A renormalized lower bound for the spin-½ Heisenberg chain with a field along z

Each site n ∈ ℤ has a spin Sₙ of length ½ (ħ = 1), and

H = Σₙ [Sₙ·Sₙ₊₁ − Sᶻₙ].

Bound the ground-state energy per site, e, by consistent marginals that a matrix-product tensor compresses.

Bounds are rounded outwards (lower ones down, upper ones up). Gaps come from the printed numbers.

Turning every second spin by π about z makes the summand −SˣₙSˣₙ₊₁ − SʸₙSʸₙ₊₁ + SᶻₙSᶻₙ₊₁ − Sᶻₙ, and all below is in that frame. Take the matrix-product state with A(↑) = [[6, 3], [−3, 2]] and A(↓) = [[−4, 3], [−3, 1]]. On the entries 11, 12, 22 of a symmetric M, its transfer map M → ΣAMAᵀ is [[52, 12, 18], [−6, −10, 9], [18, −18, 5]], with leading eigenvalue 57.88. Contracting with the left and right fixed points [[0.738, 0.031], [0.031, 0.262]] and [[0.738, −0.031], [−0.031, 0.262]] (shown rounded) gives ⟨SˣₙSˣₙ₊₁⟩ = 0.14445, ⟨SʸₙSʸₙ₊₁⟩ = 0.13315, ⟨SᶻₙSᶻₙ₊₁⟩ = −0.09599 and ⟨Sᶻₙ⟩ = 0.11955, so e ≤ −0.4931. Bond dimension χ = 48 gives e ≤ −0.5050. The best product state found has −0.3750, which puts the correlation energy at about 0.1300. Gaps to −0.5050, in brackets below, are fractions of that.

Minimizing the energy over density matrices of a window whose left and right marginals agree gives e ≥ −0.75001 on 2 sites (188%), −0.584 on 3 (61%), −0.534 on 4 (22%), −0.533 on 5 (22%), −0.521 on 6 (12%), −0.517 on 7 (9.2%) and −0.517 on 8 (9.2%), the last in 13 s.

Beyond six sites, keep only ω = (1⊗W⊗1)ρ(1⊗W⊗1)ᵀ, of side 4χ², where W sends the inner spins to the product of their matrices: ↑↑ → [[27, 24], [−24, −5]], ↑↓ → [[−33, 21], [6, −7]], ↓↑ → [[−33, −6], [−21, −7]], ↓↓ → [[7, −9], [9, −8]], and so on. If R and L multiply in one more spin's matrix on the right and on the left, the next length's ω′ ⪰ 0 has tr_right ω′ = (1⊗R)ω(1⊗R)ᵀ and tr_left ω′ = (L⊗1)ω(L⊗1)ᵀ. The state is also averaged over the rotation by π about z, which the six-site ρ must respect. The true state meets all these conditions whatever the tensor, so each entry below is a lower bound on e. A column ends when it stalls, closes the gap or reaches a preset length.

sites | side of ρ | the tensor above | a χ = 3 tensor with energy −0.5007 | a χ = 4 tensor with energy −0.5036
8 | 256 | −0.517 (9.2%), 0.08 s | −0.517 (9.2%), 0.3 s | −0.517 (9.2%), 3 s
12 | 4096 | −0.5116 (5.1%), 0.2 s | −0.5093 (3.3%), 0.9 s | −0.5090 (3.1%), 13 s
16 | 65536 | −0.5113 (4.8%), 0.2 s | −0.5082 (2.5%), 2 s | −0.5078 (2.2%), 26 s
24 | 2²⁴ | −0.5113 (4.8%), 0.3 s | −0.5074 (1.8%), 4 s | −0.5065 (1.2%), 43 s
32 | 2³² | not run | −0.5073 (1.8%), 7 s | not run

Compression leaves a gap of 0.0015 at best in this table, 8.0 times smaller than the 0.0120 of eight full sites. A random χ = 2 tensor gives −0.5141 (7.0%) on 12 sites. Altogether −0.5065 ≤ e ≤ −0.5050. The lower bound comes from the table's entry for 24 sites and χ = 4, and the upper from the state with χ = 48, by separate certificates that are not printed.

uncertified mean, in the turned frame | optimum on 24 sites, χ = 4 | a trial state of large χ
SˣₙSˣₙ₊₁ | 0.1410 | 0.1401
SʸₙSʸₙ₊₁ | 0.1408 | 0.1401
SᶻₙSᶻₙ₊₁ | −0.0944 | −0.0930
Sᶻₙ | 0.1302 | 0.1319